A ground-state bootstrap for the antiferromagnetic Ising chain in a tilted field

Each site n ∈ ℤ has a spin ½, with Pauli matrices Xₙ, Yₙ, Zₙ, and

H = Σₙ [XₙXₙ₊₁ − 0.5 Zₙ − 2 Xₙ].

Without a trial state, bound ⟨XₙZₙ₊₁⟩ and the energy per site, e, in every translation-invariant ground state.

Bounds are rounded outwards (lower ones down, upper ones up). Widths and percentages come from the printed bounds.

A ground state is stationary and no local operator A can lower its energy, so ⟨[H, A]⟩ = 0 and ⟨A†[H, A]⟩ ≥ 0. Here

[H, Xₙ] = 2i(−0.5Yₙ),
[H, Yₙ] = 2i(0.5Xₙ − 2Zₙ + Xₙ₋₁Zₙ + ZₙXₙ₊₁),
[H, Zₙ] = 2i(2Yₙ − Xₙ₋₁Yₙ − YₙXₙ₊₁).

A semidefinite program over locally translation-invariant density matrices on three spins gives only ⟨XₙZₙ₊₁⟩ ≥ −0.708. Each line adds one equation, or the real part of one inequality, rescaled and with its strings translated to the origin. It was picked for its gain and brevity, from up to 12 violated ones tried at that step. Its value at the previous optimum and the program's new bound follow. Any last steps that gained almost nothing are left out.
- A = X₂ + iX₁Y₂ − X₁Z₂: ⟨14X₁ + 2Z₁ − 7X₁X₂ + 4X₁Z₂ + Y₁Y₂ − 2Z₁X₂ − 2X₁Z₂X₃⟩ ≥ 8 (was −2.83), and now ⟨XₙZₙ₊₁⟩ ≥ −0.197.
- A = X₁Y₂: ⟨2Z₁ + X₁X₂ − 4X₁Z₂ − Y₁Y₂ + 2X₁Z₂X₃⟩ = 0 (was −1.05), and now ⟨XₙZₙ₊₁⟩ ≥ 0.156.
- A = Y₁ − 2iX₁X₂ + X₁Y₂: ⟨4X₁ + 11Z₁ − 8X₁X₂ − 4Y₁Y₂ + Z₁X₂ − 8Z₁Z₂ + 2X₁Y₂Y₃ + 2Z₁Z₂X₃⟩ ≥ 4 (was 1.01), and now ⟨XₙZₙ₊₁⟩ ≥ 0.231.
- A = 2Y₂ + 2iZ₂ − iX₁X₂: ⟨30X₁ + Z₁ − 15X₁X₂ + 4X₁Z₂ − Y₁Y₂ − 2X₁Z₂X₃⟩ ≥ 16 (was 15.04), and now ⟨XₙZₙ₊₁⟩ ≥ 0.324.

Starting afresh from ⟨XₙZₙ₊₁⟩ ≤ 0.708:
- A = X₁Y₂: ⟨2Z₁ + X₁X₂ − 4X₁Z₂ − Y₁Y₂ + 2X₁Z₂X₃⟩ = 0 (was −2.83), and now ⟨XₙZₙ₊₁⟩ ≤ 0.632.
- A = Y₁: ⟨X₁ − 4Z₁ + 2X₁Z₂ + 2Z₁X₂⟩ = 0 (was 0.74), and now ⟨XₙZₙ₊₁⟩ ≤ 0.616.
- A = Y₁X₂: ⟨2Z₁ + X₁X₂ − Y₁Y₂ − 4Z₁X₂ + 2X₁Z₂X₃⟩ = 0 (was 1.26), and now ⟨XₙZₙ₊₁⟩ ≤ 0.597.

Starting afresh from e ≤ 3.032:
- A = 2Y₁Y₂ + 2iZ₁Y₂ − Z₁Z₂: ⟨32X₁ + 3Z₁ − 21X₁X₂ − 2X₁Z₂ − 4X₁X₃ + 6X₁X₂X₃⟩ ≥ 12 (was −62.84), and now e ≤ −0.435.
- A = Y₂ − 2iX₁X₂ + X₁Y₂: ⟨11Z₁ + 2X₁Z₂ − 4Z₁Z₂ − 4X₁X₂X₃⟩ ≥ 4 (was −8.47), and now e ≤ −0.644.
- A = X₁ − iX₁Y₂ + X₁Z₂: ⟨17X₁ − 8X₁X₂ + 2X₁Z₂ + 2Z₁Z₂⟩ ≥ 8 (was 3.14), and now e ≤ −0.901.

The state may be averaged over complex conjugation and over the Pauli strings that commute with H, which settles many equations. With the remaining ones that fit the window (for single strings A within it), and the inequalities of all A on k adjacent spins, the bounds are as follows. Widths are those of e, relative to the estimate |e| ≈ 1.3329 from the trial state below.

spins | k | equations | ⟨XₙZₙ₊₁⟩ | e | width / |e| | time
3 | 2 | 6 | 0.512 to 0.585 | −1.337 to −1.300 | 2.8% | 0.1 s
4 | 3 | 28 | 0.5749 to 0.5833 | −1.3357 to −1.3311 (unconverged) | 0.35% | 0.9 s
5 | 3 | 120 | 0.5747 to 0.5786 (unconverged) | −1.3343 to −1.3314 (unconverged) | 0.22% | 3 s
6 | 3 | 496 | 0.5770 to 0.5794 (unconverged) | −1.3354 to −1.3327 (unconverged) | 0.20% | 63 s

A matrix-product state of bond dimension 8 has ⟨XₙZₙ₊₁⟩ = 0.5775 and proves e ≤ −1.3329. On five spins:

conditions | ⟨XₙZₙ₊₁⟩
equations only | −0.577 to 0.5784
equations, k = 1 | 0.462 to 0.5784
equations, k = 2 | 0.527 to 0.5784
equations, k = 3 | 0.5747 to 0.5786 (unconverged)
e ≤ −1.3329 only | 0.571 to 0.585
equations, k = 3, e ≤ −1.3329 | 0.5774 to 0.5790 (unconverged)

Without a trial state, the best bounds are 0.5770 ≤ ⟨XₙZₙ₊₁⟩ ≤ 0.5784 and −1.3343 ≤ e ≤ −1.3327. They come from the first table's row for six spins, except for the upper bound on ⟨XₙZₙ₊₁⟩, from the second table's row “equations only”, and the lower bound on e, from the first table's row for five spins. The programs' certificates are not printed.